Bounds from concavity in the Kondo lattice model on the two-leg ladder at n = 1

Spin-½ electrons move on an infinite one-dimensional lattice with sites A and B in each cell. Each site i also has a localized spin ½, labelled i′. Each cell's bonds, with the far end's cell offset in brackets, are of two types:
  α (legs): A–A(1), B–B(1), with t = 1
  β (rungs): A–B, with t = 0.7
Each site has three bonds.

  H = −Σ_bonds t T_ij + Σ_sites J_K S_i·S_i′,

with T_ij = Σ_σ (c†_iσ c_jσ + h.c.) and S_i the spin at i. Here J_K = 1. There is n = 1 electron per site, and e is the ground-state energy per site. What do energy bounds at other values of J_K prove about w = ⟨∂H/∂J_K⟩ per site, in any ground state at J_K = 1?

Bounds on e and w are rounded outwards (lower ones down, upper ones up). Gaps come from the printed numbers.

Here w = ⟨S_i·S_i′⟩, averaged over equivalent terms. The ground state at J_K = 1 is a trial state at any other J_K, so e(J_K) ≤ e(1) + (J_K − 1)w. A lower bound at a larger J_K therefore limits w from below, and one at a smaller J_K from above.

Lower bounds come from Anderson's argument. In a symmetry-averaged state equivalent terms have equal means, so one cell of H has the same mean as any cluster operator h with the same total coefficient for each type of term. That mean is at least the lowest level of h over all particle numbers. All sites are equivalent. The coefficients are optimized on the sites A0 B0 A1, and then on A0 B0 A1 B1 A2, there with T_ij and S_i·S_j allowed on further pairs, in 10 s a point. Sites are named by position, so B1 is site B of cell 1. Upper bounds are from matrix-product states of bond dimension up to 56. The gap between the two is given relative to the energy that the upper bound gains over uncorrelated sites, filled at random so as to minimize just the on-site terms.

At J_K = 1, with sites numbered from 1 as listed, the coefficients on three sites round to
  h = −2 T_13 − 0.7 T_12 + 2 S_1·S_1′.
With 0, 1, 2, … electrons the lowest levels are about 0.00, −3.00, −4.351, −4.351, −4.351, −3.00, 0.00. The proved minimum gives e ≥ −4.3513/2 ≥ −2.176.

At J_K = 2, the coefficients on three sites round to
  h = −2 T_13 − 0.7 T_12 + 3.63 S_1·S_1′ + 0.37 S_3·S_3′.
The levels are about 0.00, −3.88, −4.798, −4.801, −4.798, −3.88, 0.00. The proved minimum gives e ≥ −4.8010/2 ≥ −2.401.

The table's other lower bounds, including all those on 5 sites, come from separate certificates that are not shown. Unless stated otherwise, what follows uses the better lower bound in each row.
J_K | lower bound, 3 sites | lower bound, 5 sites | upper bound | uncorrelated sites | gap
0 | −2.119 | −1.567 | – | – | –
0.25 | −2.122 | −1.571 | – | – | –
0.5 | −2.132 | −1.584 | −1.363 | −0.375 | 22%
0.75 | −2.149 | −1.608 | – | – | –
1 | −2.176 | −1.646 | −1.461 | −0.750 | 26%
1.5 | −2.263 | −1.777 | – | – | –
2 | −2.401 | −1.981 | −1.912 | −1.500 | 17%
3 | −2.836 | −2.549 | – | – | –
4 | −3.419 | −3.217 | – | – | –

The chords from J_K = 1 are:
  to 0: w ≤ (−1.461 + 1.567) ≤ 0.106
  to 0.25: w ≤ (−1.461 + 1.571)/0.75 ≤ 0.147
  to 0.5: w ≤ (−1.461 + 1.584)/0.5 ≤ 0.246
  to 0.75: w ≤ (−1.461 + 1.608)/0.25 ≤ 0.588
  to 1.5: w ≥ (−1.777 + 1.461)/0.5 ≥ −0.632
  to 2: w ≥ (−1.981 + 1.461) ≥ −0.520
  to 3: w ≥ (−2.549 + 1.461)/2 ≥ −0.544
  to 4: w ≥ (−3.217 + 1.461)/3 ≥ −0.586
So −0.520 ≤ w ≤ 0.106, from J_K = 2 and 0. The trial state has −0.282 (uncertified). With three sites the range is −0.653 to 0.658. The short chord to 1.5 is not the best, and over so small a step the gap 0.185 amounts to 0.37 in w.

At J_K = 0.5 the best chords go to 2 and 0: w ≥ (−1.981 + 1.363)/1.5 ≥ −0.412 and w ≤ (−1.363 + 1.567)/0.5 ≤ 0.408, against −0.131 in the trial state.
At J_K = 2 the best chords go to 3 and 1.5: w ≥ (−2.549 + 1.912) ≥ −0.637 and w ≤ (−1.912 + 1.777)/0.5 ≤ −0.270, against −0.563 in the trial state.
These two ranges overlap, so they do not prove that w changes at all. Concavity also fills in the table: e(1.25) is at least the average of −1.646 and −1.777, so at least −1.712, and at most −1.461 + 0.25 × (0.106) ≤ −1.434.